Bounds on the magnetization curve of the spin-1/2 Heisenberg antiferromagnet on a 2/7-depleted triangular lattice, J = (1, 1, 1, 1)

Spins 1/2 sit on an infinite triangular lattice with 2/7 of its sites removed. Its 2D cell has five sites (A1, A2, B, C1, C2), and C2(−1,0) is C2 shifted by (−1,0) cells. Each cell's nine bonds form four symmetry classes:
class 1, J₁ = 1: C1–C2, C1–C2(−1,0) (making chains)
class 2, J₂ = 1: A1–B, A1–B(−1,0), A2–B, A2–B(−1,0) (making one-dimensional strands)
class 3, J₃ = 1: A1–C1, A2–C2(0,−1) (making dimers)
class 4, J₄ = 1: A1–A2 (making dimers)
H = Σ J Sᵢ·Sⱼ − h Σ Sᶻᵢ counts each bond once, with ħ = 1. Bound the ground-state energy per site e at every h ≥ 0, and the field h* at which all spins become polarized.

Decimal bounds and ranges are rounded outwards (lower ends down, upper ends up). Gaps come from the rounded bounds.

Let c₁, c₂, c₃, c₄ be the mean of ⟨S·S⟩ over each class, and m that of ⟨Sᶻ⟩, which by site letter is m = (2/5)m(A) + (1/5)m(B) + (2/5)m(C). Then e = (2/5)c₁ + (4/5)c₂ + (2/5)c₃ + (1/5)c₄ − hm. A piece with total spin T has Tᶻ ≤ T, so any rising line under its levels, plotted against T, is an operator inequality in Tᶻ. Averaged over the piece's symmetry copies, it holds for these means in any state. S₁, S₂, … are a piece's spins as listed, and a sum of spins shares its letter with its quantum number.

The bond C1–C2 has levels −3/4, 1/4 at T = 0, 1, so c₁ ≥ max[−3/4, 2m(C) − 3/4].
The bond A1–B likewise gives c₂ ≥ max[−3/4, m(A) + m(B) − 3/4].
The bond A1–C1 likewise gives c₃ ≥ max[−3/4, m(A) + m(C) − 3/4].
The bond A1–A2 likewise gives c₄ ≥ max[−3/4, 2m(A) − 3/4].
(a) On the triangle {A1, A2, B}, T = S₁+S₂+S₃ gives S₁·S₂ + S₁·S₃ + S₂·S₃ = (1/2)T(T+1) − 9/8. Its lowest level for each T is −3/4, 3/4 at T = 1/2, 3/2, and Tᶻ averages to 2m(A) + m(B). So
  2c₂ + c₄ ≥ max[−3/4, 3m(A) + (3/2)m(B) − 3/2].
(b) On the three-arm star {C1, A1, C2, C2(−1,0)}, K = S₂+S₃+S₄ and T = S₁+K give S₁·K = (1/2)T(T+1) − (1/2)K(K+1) − 3/8. Its lowest level for each T is −3/4, −5/4, 3/4 at T = 0, 1, 2, and Tᶻ averages to m(A) + 3m(C). So
  2c₁ + c₃ ≥ max[−5/4, 2m(A) + 6m(C) − 13/4].
(c) On the bow tie {B, A1, A2, A1(1,0), A2(1,0)}, K = S₂+S₃, L = S₄+S₅, M = K+L and T = S₁+M give 2S₁·M + S₄·S₅ + S₂·S₃ = T(T+1) − M(M+1) + (1/2)L(L+1) + (1/2)K(K+1) − 9/4. Its lowest level for each T is −5/2, −5/2, 5/2 at T = 1/2, 3/2, 5/2, and Tᶻ averages to 4m(A) + m(B). So
  8c₂ + 2c₄ ≥ max[−5/2, 20m(A) + 5m(B) − 10].

Minimizing e under these, with c₁ ≤ 1/4, c₂ ≤ 1/4, c₃ ≤ 1/4, c₄ ≤ 1/4, |m(A)| ≤ 1/2, |m(B)| ≤ 1/2 and |m(C)| ≤ 1/2, gives a broken line:
h | optimal c₁, c₂, c₃, c₄ | optimal m(A), m(B), m(C) | e ≥
0 to 1/2 | −1/4, −1/4, −3/4, −1/4 | 0, 1/2, 0 | −13/20 − (1/10)h
1/2 to 3 | −7/20, −1/4, −11/20, −1/4 | 0, 1/2, 1/5 | −61/100 − (9/50)h
3 to 7/2 | 1/4, −1/4, −1/4, −1/4 | 0, 1/2, 1/2 | −1/4 − (3/10)h
above 7/2 | 1/4, 1/4, 1/4, 1/4 | 1/2, 1/2, 1/2 | 9/20 − (1/2)h
As e is concave in h, and its slope is at least −1/2, only the corners need proof, each by a positive combination of the inequalities:
  h = 0: e = (1/5)c₃ + (1/5)(2c₁ + c₃) + (1/5)(4c₂ + c₄) ≥ −3/20 − 1/4 − 1/4 = −13/20
  h = 1/2: e = (1/10)(−m(B)) + (1/5)(c₃ − m(A) − m(C)) + (1/5)(2c₁ + c₃) + (1/5)(4c₂ + c₄) ≥ −1/20 − 3/20 − 1/4 − 1/4 = −7/10
  h = 3: e = (2/5)(c₁ − 2m(C)) + (2/5)(c₂ − m(A) − m(B)) + (2/5)(c₃ − m(A) − m(C)) + (1/15)(2c₂ + c₄) + (1/15)(4c₂ + 2c₄ − 6m(A) − 3m(B)) ≥ −3/10 − 3/10 − 3/10 − 1/20 − 1/5 = −23/20
  h = 7/2: e = (1/5)(−m(C)) + (2/5)(c₁ − 2m(C)) + (2/5)(c₂ − m(A) − m(B)) + (2/5)(c₃ − m(A) − m(C)) + (1/10)(4c₂ + 2c₄ − 6m(A) − 3m(B)) ≥ −1/10 − 3/10 − 3/10 − 3/10 − 3/10 = −13/10

Trial states give upper bounds. In the cone state the spins have azimuth 0° at A1, 0° at A2, 180° at B, 180° at C1, 0° at C2, advancing by 0° and 180° per cell along the axes, and one polar angle θ. So e ≤ −(7/20) sin²θ + (9/20) cos²θ − (1/2)h cos θ, which is least at cos θ = (5/16)h, up to 1.
State 1 has all spins up: c₁ = 1/4, c₂ = 1/4, c₃ = 1/4, c₄ = 1/4 and m = 1/2, so e ≤ 9/20 − (1/2)h.

The pieces are added one at a time below. Gaps are relative to 0.350, the size of the trial energy at h = 0. The last column is what the inequalities allow once e is at most the trial energy, before that is rounded.
h | e ≥ from bonds | with (a) | with (b) | with (c) | e ≤ | gap | m over its saturated value
0 | −1.350 | −0.950 | −0.750 | −0.650 | −0.350 (cone) | 86% | ≤ 0.54
0.5 | −1.350 | −0.975 | −0.800 | −0.700 | −0.369 (cone) | 95% | ≤ 0.63
1 | −1.350 | −1.000 | −0.850 | −0.790 | −0.428 (cone) | 103% | ≤ 0.70
1.5 | −1.350 | −1.025 | −0.910 | −0.880 | −0.525 (cone) | 101% | ≤ 0.78
2 | −1.350 | −1.050 | −0.990 | −0.970 | −0.662 (cone) | 88% | 0.01 to 0.85
2.5 | −1.350 | −1.100 | −1.070 | −1.060 | −0.838 (cone) | 63% | 0.15 to 0.93
3 | −1.350 | −1.150 | −1.150 | −1.150 | −1.053 (cone) | 28% | 0.28 to 0.99

Above h = 7/2 the lower bound equals the polarized state's energy, so h* ≤ 7/2. The cone is lower than that state up to h = 16/5. Small tilts εu, with u = −2, −2, 3, 1, −1 on A1, A2, B, C1, C2 and reversed with each step along the second axis, do better. As Σ(uᵢ − uⱼ)² is 8, 100, 18 and 0 by class, they change a cell's energy by ε²/2 times hΣSᵢuᵢ² − ΣJSᵢSⱼ(uᵢ − uⱼ)² = (19/2)h − 63/2, which is negative for h < 63/19. So 3.315 ≤ h* ≤ 3.500.